Weighted clusters for the spin-1 bilinear-biquadratic model on the doubly decorated square lattice, J = (1, 1), b = −1

Spins 1 sit on the infinite square lattice with two extra sites in a row on every bond. Its 2D cell has five sites (A, B1 to B4), and B2(−1,0) is B2 shifted by (−1,0) cells. Each cell's six bonds form two symmetry classes:
class 1, J₁ = 1: A–B1, A–B2, A–B3, A–B4 (making four-arm stars)
class 2, J₂ = 1: B1–B2(−1,0), B3–B4(0,−1) (making dimers)
H = Σ J [Sᵢ·Sⱼ + b (Sᵢ·Sⱼ)²] counts each bond once, with b = −1 and ħ = 1. Bound the ground-state energy per site, e.

Bounds are rounded outwards (lower ones down, upper ones up). Gaps and percentages come from the printed numbers.

Let c₁, c₂ be the means of ⟨S·S⟩ over each class and q₁, q₂ those of ⟨(S·S)²⟩ over each class. Then e = 0.8 c₁ + 0.4 c₂ − 0.8 q₁ − 0.4 q₂. One bond has S·S = −2, −1, 1 at total spin 0, 1, 2, with levels −6, −2, 0. Term by term, e ≥ −(6/5) × 6 = −7.2000.

Any state bounds e from above. These repeat a unit along the given cell vectors, perhaps with commuting or disjoint gates on top, so that interval arithmetic can evaluate them on the infinite lattice.
optimized unit | repeated by | e ≤
ten unentangled spins | (1,1) (1,−1) | −3.6 + 10⁻⁶
two 10-site clusters | (2,0) (0,2) | −4.2649
two 10-site clusters joined by four 3-site and two 2-site gates | (2,0) (0,2) | −4.4361

For Anderson's cluster bound, spread one cell's total couplings, 4 for c₁, 2 for c₂, −4 for q₁ and −2 for q₂, over the matching terms in a cluster, to make an operator W. Averaged over its symmetry copies, ⟨W⟩ = 5e in the ground state, so e ≥ λ/5 for its lowest eigenvalue λ. The weights can be tuned, and other terms added with weights that cancel over equivalent places, since neither changes that average. These are six of 29 clusters tried with tuned weights, each the best trade-off of bound and simplicity in its size range, except V, picked as a weaker contrast:
I, B1 with its two neighbours and one further site: B1, A, B2(−1,0), B2
II, A with three of its four neighbours and one further site: A, B1, B3, B4, B2(−1,0)
III, B1 with its two neighbours and four further sites: B1, A, B2(−1,0), B2, A(−1,0), B3, B4
IV, B1 with its two neighbours and five further sites: B1, A, B2(−1,0), B2, A(−1,0), B1(1,0), B3, B4
V, a class-2 bond with its two neighbours and four further sites: B1, B2(−1,0), A, A(−1,0), B2, B1(−1,0), B1(1,0), B2(−2,0)
VI, A with its four neighbours and five further sites: A, B1, B2, B3, B4, B1(1,0), B2(−1,0), B3(0,1), B4(0,−1), A(−1,0)

The table has certified lower bounds on e, with the number of free weights in brackets. The gap is from a row's best bound to the best trial state's energy, relative to 2.8361, that state's depth below the infinite-temperature energy −1.6.
cluster | sites | bonds by class | equal weights | tuned weights | added pair terms | added four-site terms | gap | seconds
I | 4 | 2+1 | −5.5580 | −5.2210 (2) | none free | none free | 28% | <0.1
II | 5 | 3+1 | −5.1843 | −4.9387 (2) | none free | none free | 18% | 0.1
III | 7 | 5+1 | −4.8347 | −4.6866 (6) | −4.6148 (12) | −4.6099 (17) | 6.1% | 0.5
IV | 8 | 5+2 | −4.8299 | −4.6548 (8) | −4.6067 (20) | −4.6052 (50) | 6.0% | 5
V | 8 | 4+3 | −5.0606 | −4.8969 (4) | −4.8969 (8) | −4.8969 (14) | 16% | 0.8
VI | 10 | 5+4 | −4.8790 | −4.6016 (10) | −4.6013 (34) | not run | 5.8% | 63
On VI, tuned weights close 63% of the gap from −4.8790 and added pair terms 0.068%. The 7 sites of III beat the 8 of V by 0.287.

Number the sites of VI from 1 to 10. Each row's terms share its weight evenly.
for | terms | equal weight | mean in a ground state of that W | tuned weight
c₁ | 1–2 | 0.8 | −1.500 | 0.9
c₁ | 1–3 | 0.8 | −0.830 | 1.1
c₁ | 1–4, 1–5 | 1.6 | −0.830 | 2.1
c₁ | 7–10 | 0.8 | −1.928 | −0.1
c₂ | 2–7 | 0.5 | −0.532 | 0.9
c₂ | 3–6 | 0.5 | −1.811 | 0.4
c₂ | 4–9, 5–8 | 1 | −1.811 | 0.7
q₁ | 1–2 | −0.8 | 2.976 | −1.1
q₁ | 1–3 | −0.8 | 2.077 | −0.9
q₁ | 1–4, 1–5 | −1.6 | 2.077 | −1.8
q₁ | 7–10 | −0.8 | 3.834 | −0.2
q₂ | 2–7 | −0.5 | 1.786 | −0.4
q₂ | 3–6 | −0.5 | 3.567 | −0.5
q₂ | 4–9, 5–8 | −1 | 3.567 | −1.1
Equal weights let q₁ be 2.077 on 1–4 but 3.834 on the equivalent 7–10. Tuning gives these two terms the weights −0.90 and −0.20, and both means become 2.302 in a mixture of the tuned W's lowest states. For total Sᶻ = 0, 1, 2, 3, 4, W's lowest levels are −23.0114, −22.9419, −22.9419, −21.5435, −20.2915, and no other sector goes below the least of them. With these rounded weights, interval Cholesky factorization proves W ≥ −23.0114, so e ≥ −4.6023. The table's −4.6016 comes from a separate certificate, with the weights tuned to seven decimals.

The best lower bound is the table's entry for VI with added pair terms, whose certificate isn't printed. So −4.6013 ≤ e ≤ −4.4361, which is 0.8361 to 1.0013 below the unentangled state's −3.6. Diagonalizing 10 sites with periods (1,1) (1,−1) gives an uncertified −4.6012.
uncertified mean | optimum of cluster VI | best trial state | difference × coefficient in e
c₁ | −1.0400 | −1.0025 | 0.0300
c₂ | −1.6240 | −1.5657 | 0.0233
q₁ | 2.3008 | 2.2257 | 0.0601
q₂ | 3.1973 | 3.0681 | 0.0517
The last column adds up to 0.1651, which differs from cluster VI's gap of 0.1652 owing to rounding.

Retuning cluster IV, without added terms, at other values of b gives these bounds, beside its uncertified means:
b | e ≥ | c₁ | c₂ | q₁ | q₂
−1.75 | −7.0370 | −1.00 | −1.60 | 2.37 | 3.26
−1.5 | −6.2392 | −1.02 | −1.61 | 2.36 | 3.24
−1.25 | −5.4447 | −1.05 | −1.61 | 2.35 | 3.22
−0.75 | −3.8712 | −1.10 | −1.62 | 2.32 | 3.15
−0.5 | −3.0967 | −1.14 | −1.63 | 2.30 | 3.09
0 | −1.5932 | −1.19 | −1.61 | 2.19 | 2.91
Used as a trial state at another b, the original ground state has energy e + (0.8 q₁ + 0.4 q₂)(b + 1), which can't be below that row's bound. Since e ≤ −4.4361, b = 0 gives 0.8 q₁ + 0.4 q₂ ≥ (−1.5932 + 4.4361)/1 ≥ 2.842 and b = −1.75 gives 0.8 q₁ + 0.4 q₂ ≤ (−7.0370 + 4.4361)/(−0.75) ≤ 3.468.